Bounds from concavity in the Hubbard model on the Kekulé honeycomb lattice at n = 1

Spin-½ electrons move on an infinite two-dimensional lattice with sites A, B, C, D, E and F in each cell. Each cell's bonds, with the far end's cell offset in brackets, are of two types:
  α (in hexagons): A–B, A–F, B–C, C–D, D–E, E–F, with t = 1
  β (between hexagons): A–D(1,0), B–E(0,1), F–C(1,−1), with t = 0.8
Each site has three bonds.

  H = −Σ_bonds t T_ij + Σ_sites (U/2) q_i²,

with T_ij = Σ_σ (c†_iσ c_jσ + h.c.) and q_i = n_i − 1. Here U = 16. There is n = 1 electron per site, and e is the ground-state energy per site. Let x = 0.8 be the hopping on the β bonds. What do energy bounds at other values of x prove about w = ⟨∂H/∂x⟩ per site, in any ground state at x = 0.8?

Bounds on e and w are rounded outwards (lower ones down, upper ones up). Gaps come from the printed numbers.

Here w = −0.5⟨T_ij on β bonds⟩, averaged over equivalent terms. The ground state at x = 0.8 is a trial state at any other x, so e(x) ≤ e(0.8) + (x − 0.8)w. A lower bound at a larger x therefore limits w from below, and one at a smaller x from above.

Lower bounds come from Anderson's argument. In a symmetry-averaged state equivalent terms have equal means, so one cell of H has the same mean as any cluster operator h with the same total coefficient for each type of term. That mean is at least the lowest level of h over all particle numbers. All sites are equivalent. The coefficients are optimized on the sites A00 B00 C00 E01, and then on A00 B00 C00 F00 D01 E01 F01 D10, there with T_ij and S_i·S_j allowed on further pairs (S_i the spin at i), in 100 s a point. Sites are named by position, so B10 is site B of cell (1,0). Upper bounds are from mean-field states or strips in matrix-product states of bond dimension up to 64. The gap between the two is given relative to the energy that the upper bound gains over uncorrelated sites, filled at random so as to minimize just the on-site terms. These have energy 0.

At x = 0.8, with sites numbered from 1 as listed, the coefficients on four sites round to
  h = −6(T_12 + T_23)/2 − 2.4 T_24 + 5.71(q_1² + q_3²)/2 + 41.87 q_2² + 0.42 q_4².
With 0, 1, 2, … electrons the lowest levels are about 48.00, 5.54, 1.41, −1.08, −1.588, −1.08, 1.41, 5.54, 48.00. The proved minimum gives e ≥ −1.5884/6 ≥ −0.2648.

At x = 1.6, the coefficients on four sites round to
  h = −6(T_12 + T_23)/2 − 4.8 T_24 + 1.07(q_1² + q_3²)/2 + 40.87 q_2² + 6.06 q_4².
The levels are about 48.00, 6.05, −1.49, −2.36, −2.825, −2.36, −1.49, 6.05, 48.00. The proved minimum gives e ≥ −2.8254/6 = −0.4709.

The table's other lower bounds, including all those on 8 sites, come from separate certificates that are not shown. Unless stated otherwise, what follows uses the better lower bound in each row.
x | lower bound, 4 sites | lower bound, 8 sites | upper bound | gap
0 | −0.2053 | −0.1886 | – | –
0.2 | −0.2084 | −0.1906 | – | –
0.4 | −0.2183 | −0.1964 | −0.1801 | 9.1%
0.6 | −0.2363 | −0.2069 | – | –
0.8 | −0.2648 | −0.2237 | −0.1920 | 17%
1.2 | −0.3500 | −0.2869 | – | –
1.6 | −0.4709 | −0.3984 | −0.3690 | 8.0%
2.4 | −0.8069 | −0.7423 | – | –
3.2 | −1.2557 | −1.1965 | – | –

The chords from x = 0.8 are:
  to 0: w ≤ (−0.1920 + 0.1886)/0.8 ≤ −0.004
  to 0.2: w ≤ (−0.1920 + 0.1906)/0.6 ≤ −0.002
  to 0.4: w ≤ (−0.1920 + 0.1964)/0.4 ≤ 0.011
  to 0.6: w ≤ (−0.1920 + 0.2069)/0.2 ≤ 0.075
  to 1.2: w ≥ (−0.2869 + 0.1920)/0.4 ≥ −0.238
  to 1.6: w ≥ (−0.3984 + 0.1920)/0.8 ≥ −0.258
  to 2.4: w ≥ (−0.7423 + 0.1920)/1.6 ≥ −0.344
  to 3.2: w ≥ (−1.1965 + 0.1920)/2.4 ≥ −0.419
So −0.238 ≤ w ≤ −0.004, from x = 1.2 and 0. The trial state has −0.046 (uncertified). With four sites the range is −0.349 to 0.017. The short chord to 0.6 is not the best, and over so small a step the gap 0.0317 amounts to 0.16 in w.

At x = 0.4 the best chords go to 0.8 and 0: w ≥ (−0.2237 + 0.1801)/0.4 ≥ −0.109 and w ≤ (−0.1801 + 0.1886)/0.4 ≤ 0.022, against −0.018 in the trial state.
At x = 1.6 the best chords go to 2.4 and 1.2: w ≥ (−0.7423 + 0.3690)/0.8 ≥ −0.467 and w ≤ (−0.3690 + 0.2869)/0.4 ≤ −0.205, against −0.360 in the trial state.
Thus w falls by at least 0.096 from x = 0.4 to 1.6. Concavity also fills in the table: e(1) is at least the average of −0.2237 and −0.2869, so at least −0.2553, and at most −0.1920 + 0.2 × (−0.004) ≤ −0.1928.